Handy–Bessis bounds for the potential 0.5/r − 0.5r³ + 0.1r⁴ + 0.25r⁶ (three dimensions, ℓ = 3)

A particle in three dimensions has H = ½p² + V(r), with V = 0.5/r − 0.5r³ + 0.1r⁴ + 0.25r⁶ and ħ = m = 1. Its angular momentum is ℓ = 3. Bound the lowest level of this sector, E₀.

Bounds, including derived ones, are rounded outwards (lower ones down, upper ones up). Widths and widening factors come from the printed numbers.

The reduced radial function u obeys −0.5u″ + Uu = Eu, with U = 6r⁻² + 0.5r⁻¹ − 0.5r³ + 0.1r⁴ + 0.25r⁶, and vanishes at the origin like r⁴. The lowest state has no node, so μₜ = ∫rᵗ Gu dr, with G = r⁴, are the moments of a positive measure. For a test function Gh, (H − E)Gh = GR with
  R = −0.5h″ − 4r⁻¹h′ + (0.25r⁶ + 0.1r⁴ − 0.5r³ + 0.5r⁻¹ − E)h.
At E = E₀, ∫GRu dr = 0. Taking h = rᵗ gives
  0.25μₜ₊₆ + 0.1μₜ₊₄ − 0.5μₜ₊₃ − Eμₜ + 0.5μₜ₋₁ − 0.5t(t + 7)μₜ₋₂ = 0
With μ₀ = 1, in terms of E, μ₁, μ₋₁, μ₂, μ₃, μ₄ and μ₅,
  μ₆ = 4E − 2μ₋₁ + 2μ₃ − 0.4μ₄
  μ₇ = −2 + 4Eμ₁ + 16μ₋₁ + 2μ₄ − 0.4μ₅
  μ₈ = 36 − 1.6E − 2μ₁ + 0.8μ₋₁ + 4Eμ₂ − 0.8μ₃ + 0.16μ₄ + 2μ₅
  μ₉ = 0.8 + 8E + 60μ₁ − 1.6Eμ₁ − 10.4μ₋₁ − 2μ₂ + 4μ₃ + 4Eμ₃ − 1.6μ₄ + 0.16μ₅

Their Hankel matrix must be positive, also when weighted by r⁻¹. For instance,
  μ₄μ₆ − μ₅² = 4Eμ₄ + 2μ₃μ₄ − 0.4μ₄² − 2μ₄μ₋₁ − μ₅² ≥ 0
  μ₅μ₇ − μ₆² = −16E² − 16Eμ₃ + 3.2Eμ₄ − 2μ₅ + 16Eμ₋₁ + 4Eμ₁μ₅ − 4μ₃² + 1.6μ₃μ₄ + 8μ₃μ₋₁ − 0.16μ₄² + 2μ₄μ₅ − 1.6μ₄μ₋₁ − 0.4μ₅² + 16μ₅μ₋₁ − 4μ₋₁² ≥ 0
Where that fails, some h has R > 0, which the integral above forbids at E₀. At E = 5.6,
  h = r² − 4.3r + 4.7
  h′ = 2r − 4.3
  h″ = 2
  R = 0.25r⁸ − 1.075r⁷ + 1.275r⁶ − 0.93r⁵ + 2.62r⁴ − 2.35r³ − 5.6r² + 24.58r − 37.47 + 19.55r⁻¹
R is positive for r > 0, with minimum 0.26 at r ≈ 2.12. As h > 0 too, the local energy E + R/h exceeds E, and E₀ > 5.6 (Barta).
At E = 9,
  h = r⁴ − 6r³ + 11r² − 3.7r − 4.58
  h′ = 4r³ − 18r² + 22r − 3.7
  h″ = 12r² − 36r + 22
  R = 0.25r¹⁰ − 1.5r⁹ + 2.85r⁸ − 2.025r⁷ + 2.955r⁶ − 5.87r⁵ − 7.608r⁴ + 56.79r³ − 124r² + 128.8r − 59.63 + 12.51r⁻¹
R is positive for r > 0, with minimum 0.0033 at r ≈ 1.67. Here h changes sign at r ≈ 1.94. Kept only where h < 0, so that hR < 0, the test function is a trial state of energy below E, so E₀ < 9.
The table has the best bounds found as more moments are used, each with an exactly checked h. Diagonalization guides the search for E. The interval's width is relative to the first excitation energy in this sector, E₁ − E₀ ≈ 6.83.

moments up to | matrix size | E₀ | width | seconds
r⁶ | 4 | ≥ 0.3 | — | 0.02
r⁸ | 5 | ≥ 6.1 | — | 0.03
r¹⁰ | 6 | [6.7, 8.8] | 0.31 | 0.04
r¹² | 7 | [7.31, 7.68] | 0.054 | 0.05
r¹⁴ | 8 | [7.405, 7.483] | 0.011 | 0.06
r¹⁶ | 9 | [7.447, 7.465] | 0.0026 | 0.1
r²⁰ | 11 | [7.45285, 7.4537] | 1.2×10⁻⁴ | 0.1
r²⁴ | 13 | [7.453037, 7.453078] | 6.0×10⁻⁶ | 0.2
r²⁸ | 15 | [7.45304407, 7.4530459] | 2.7×10⁻⁷ | 0.3

With moments up to r¹²: leaving out the matrix weighted by r⁻¹ widens the interval to [4.4, 13.9], by a factor of 26. Any positive factor may multiply both the measure and the test function, which changes the recursion. With moments up to r¹², and factors scaled to the diagonalized state's size:

factor | E₀ | width
exp(−1.4r) | [7.31, 7.70] | 0.057
exp(−3r) | [7.19, 7.59] | 0.059
exp(−10r) | [6.4, 11.7] | 0.78
exp(−0.5r²) | [7.36, 7.53] | 0.025
exp(−r²) | [7.39, 7.51] | 0.018
exp(−3r²) | [6.5, 8.6] | 0.31

With the factor exp(−r²),
  R = −0.5h″ + (2r − 4r⁻¹)h′ + (0.25r⁶ + 0.1r⁴ − 0.5r³ − 2r² + 9 + 0.5r⁻¹ − E)h
  0.25μₜ₊₆ + 0.1μₜ₊₄ − 0.5μₜ₊₃ − 2μₜ₊₂ + [(2t + 9) − E]μₜ + 0.5μₜ₋₁ − 0.5t(t + 7)μₜ₋₂ = 0
At E = 7.3,
  h = r⁴ − 5.8r³ + 11.3r² − 9.14r + 4.03
  h′ = 4r³ − 17.4r² + 22.6r − 9.14
  h″ = 12r² − 34.8r + 22.6
  R = 0.25r¹⁰ − 1.45r⁹ + 2.925r⁸ − 3.365r⁷ + 3.0375r⁶ + 5.036r⁵ − 7.927r⁴ − 27.895r³ + 31.45r² + 58.832r − 99.419 + 38.575r⁻¹
R is positive for r > 0, with minimum 0.013 at r ≈ 1.53. Also h > 0, so E₀ > 7.3.
At E = 7.53,
  h = r⁶ − 9.4r⁵ + 34r⁴ − 60.4r³ + 57.6r² − 29.55r + 3.6
  h′ = 6r⁵ − 47r⁴ + 136r³ − 181.2r² + 115.2r − 29.55
  h″ = 30r⁴ − 188r³ + 408r² − 362.4r + 115.2
  R = 0.25r¹² − 2.35r¹¹ + 8.6r¹⁰ − 16.54r⁹ + 20.5r⁸ − 11.6275r⁷ − 17.67r⁶ − 18.273r⁵ + 178.215r⁴ − 94.888r³ − 470.328r² + 832.2615r − 527.883 + 120r⁻¹
R is positive for r > 0, with minimum 0.029 at r ≈ 1.81. Here h changes sign at r ≈ 0.168 and 2.33, so E₀ < 7.53.

moments up to | E₀ with this factor | width | seconds
r⁶ | ≥ 6.3 | — | 0.02
r⁸ | [6.3, 7.89] | 0.23 | 0.03
r¹⁰ | [7.32, 7.86] | 0.079 | 0.04
r¹² | [7.39, 7.51] | 0.018 | 0.05
r¹⁴ | [7.437, 7.461] | 0.0035 | 0.07
r¹⁶ | [7.4522, 7.4568] | 6.7×10⁻⁴ | 0.09
r²⁰ | [7.45298, 7.45317] | 2.8×10⁻⁵ | 0.1
r²⁴ | [7.453039, 7.4530466] | 1.1×10⁻⁶ | 0.2
r²⁸ | [7.45304424, 7.45304455] | 4.5×10⁻⁸ | 0.3

Let E* be the lowest level for ℓ = 4. With test functions r⁵ exp(−r²) h,
  R = −0.5h″ + (2r − 5r⁻¹)h′ + (0.25r⁶ + 0.1r⁴ − 0.5r³ − 2r² + 11 + 0.5r⁻¹ − E)h
  0.25μₜ₊₆ + 0.1μₜ₊₄ − 0.5μₜ₊₃ − 2μₜ₊₂ + [(2t + 11) − E]μₜ + 0.5μₜ₋₁ − 0.5t(t + 9)μₜ₋₂ = 0
  μ₆ = −44 + 4E − 2μ₋₁ + 8μ₂ + 2μ₃ − 0.4μ₄
  μ₇ = −2 − 52μ₁ + 4Eμ₁ + 20μ₋₁ + 8μ₃ + 2μ₄ − 0.4μ₅
  μ₈ = 61.6 − 1.6E − 2μ₁ + 0.8μ₋₁ − 63.2μ₂ + 4Eμ₂ − 0.8μ₃ + 8.16μ₄ + 2μ₅
At E = 9.75,
  h = r⁴ − 5.5r³ + 10r² − 7.57r + 3.67
  h′ = 4r³ − 16.5r² + 20r − 7.57
  h″ = 12r² − 33r + 20
  R = 0.25r¹⁰ − 1.375r⁹ + 2.6r⁸ − 2.9425r⁷ + 2.6675r⁶ + 5.243r⁵ − 6.598r⁴ − 26.07r³ + 16.41r² + 79.3975r − 109.1975 + 39.685r⁻¹
R is positive for r > 0, with minimum 0.0038 at r ≈ 1.51. Also h > 0, so E* > 9.75.
At E = 9.91,
  h = r⁶ − 9r⁵ + 31.7r⁴ − 56r³ + 53.84r² − 27.49r + 3.746
  h′ = 6r⁵ − 45r⁴ + 126.8r³ − 168r² + 107.68r − 27.49
  h″ = 30r⁴ − 180r³ + 380.4r² − 336r + 107.68
  R = 0.25r¹² − 2.25r¹¹ + 8.025r¹⁰ − 15.4r⁹ + 19.13r⁸ − 10.3225r⁷ − 15.9895r⁶ − 16.979r⁵ + 145.0926r⁴ − 13.083r³ − 585.6464r² + 949.9759r − 601.90186 + 139.323r⁻¹
R is positive for r > 0, with minimum 0.0014 at r ≈ 1.41. Here h changes sign at r ≈ 0.200 and 2.46, so E* < 9.91.
Moments up to r²⁸ put E* in [9.87221755, 9.87221782], and E* − E₀ in [2.41917300, 2.41917358].